The ground-state spin of Fe₆Mn as a centred wheel with 6 spokes

Sites 1…6 are Fe³⁺ (s = 5/2); site 7 is Mn²⁺ (s = 5/2). H = Σ J Sᵢ·Sⱼ over 12 bonds (model values, cm⁻¹):
J = 10 on 1–2, 1–6, 1–7, 2–3, 2–7, 3–4, 3–7, 4–5, 4–7, 5–6, 5–7, 6–7
Without diagonalizing, which total spin from 1/2 to 35/2 has the least energy E(S)? M is the total Sᶻ.

Bounds are rounded outwards (lower ones down, upper ones up) unless marked “about”. Differences and the percentage come from the printed bounds.

Lieb–Mattis fails on the loop 1–2–7–1, with its 3 antiferromagnetic bonds. A best collinear state turns 2, 4, 6 down and frustrates 1–7, 3–7, 5–7, for an energy −750 + 2×187.5 = −375 and |M| = 5/2.

S(A) sums the spins on the sites A, and a ⊗ b → c gives the sizes of two spins and of their sum. In a coupled state Sᵢ acts as gᵢS(A) (projection theorem), with g = 1 at first. Joining A to B adds the energy K times the product S(A)·S(B), where K = Σ J gᵢgⱼ over the bonds between them:
  Align S(1,3,5) to 15/2: g = 1/3.
  Align S(2,4,6) to 15/2: g = 1/3.
  S(1,3,5) with S(2,4,6), 15/2 ⊗ 15/2 → 3: product (12 − 63.75 − 63.75)/2 = −57.75, K = 6×10×(1/3)×(1/3) = 20/3, energy −385; g scales by 1/2 and 1/2.
  S(1…6) with S₇, 3 ⊗ 5/2 → 1/2: product (0.75 − 12 − 8.75)/2 = −10, K = 6×10×(1/6) = 10, energy −100.
So min E ≤ −385 − 100 = −485, with S = 1/2. A matrix-product state certifies E(1/2) ≤ −497.87. Any sector with a lower bound above that is out.

Split H − 45M into solvable pieces, whose minima add up to a lower bound. M′ is a piece's own M:
  5 S₁·S₂ − 15M′ is least at 5/2 ⊗ 5/2 → 2: 5×(−5.75) − 15×2 = −58.75; likewise S₁·S₆, S₂·S₃, S₃·S₄, S₄·S₅ and S₅·S₆
  2.5 S(1,2,7)² − 7.5M′ is least at spin 1/2: 2.5×0.75 − 7.5×(1/2) = −1.875; likewise S(1,6,7)², S(2,3,7)², S(3,4,7)², S(4,5,7)² and S(5,6,7)²
Bonds in several pieces get their full J: 2×5 = 10 on 1–2, 1–7 (and bonds equivalent by symmetry). The pieces' fields total 2×15 + 2×7.5 = 45 on 1…6; 6×7.5 = 45 on 7. Subtract the squares' s(s+1) terms, 393.75. The sum is −6×58.75 − 6×1.875 − 393.75 = −757.5, so at M = S, E(S) ≥ −757.5 + 45S. That reaches −497.87 at S ≈ 5.77, and excludes S ≥ 13/2.

A moment bound minimizes ⟨H⟩ requiring only ⟨O†O⟩ ≥ 0 for spin polynomials O of a given degree (at degree 3, scalars and vectors on connected sites), and that S² acts as S(S+1) in the moments used. Optimality adds two facts about a sector's lowest state: ⟨[H, Sᵢ·Sⱼ×Sₖ]⟩ = 0, and ⟨[O, [H, O]]⟩ ≥ 0 for O = Σ c Sᵢ·Sⱼ. Certified bounds on E(S) (costs are for S = 1/2), with a dash where one wasn't run:
S | multiplets | degree 1 (4 moments, <0.1 s) ≥ | degree 2 (34, <0.1 s) ≥ | + optimality (34, 0.1 s) ≥ | + degree 3 (155, 1 s) ≥ | trial ≤
1/2 | 1050 | −589.38 | −499.44 | −499.08 | −499.08 | −497.87
3/2 | 1974 | −589.93 | −497.25 | −496.82 | −495.42 | −495.27
5/2 | 2666 | −583.34 | −488.25 | – | – | –
7/2 | 3060 | −569.97 | −472.42 | – | – | –
9/2 | 3150 | −549.89 | −449.80 | – | – | –
11/2 | 2975 | −523.13 | −420.38 | – | – | –
At S = 1/2 the degree 3 minimization didn't converge, so the previous column's bound is repeated.
The spins not listed are already excluded.

Degree 1 removes none; degree 2 removes S = 3/2 to 11/2. E(1/2) is enclosed to 1.21 cm⁻¹ (0.24% of 497.87). So the ground state has S = 1/2, and not the collinear 5/2. The lowest level of another spin lies between −495.42 + 497.87 = 2.45 and −495.27 + 499.08 = 3.81 cm⁻¹ higher. In H − hM, no higher spin crosses before h = 2.45 cm⁻¹, about 2.6 T at g = 2 (0.9337 cm⁻¹ per tesla).

Uncertified, symmetrized ⟨Sᵢ·Sⱼ⟩ at S = 1/2 in the last relaxation (trial state in brackets), for one bond of each symmetry class: −6.63 (−6.63) on 1–2, −1.66 (−1.67) on 1–7.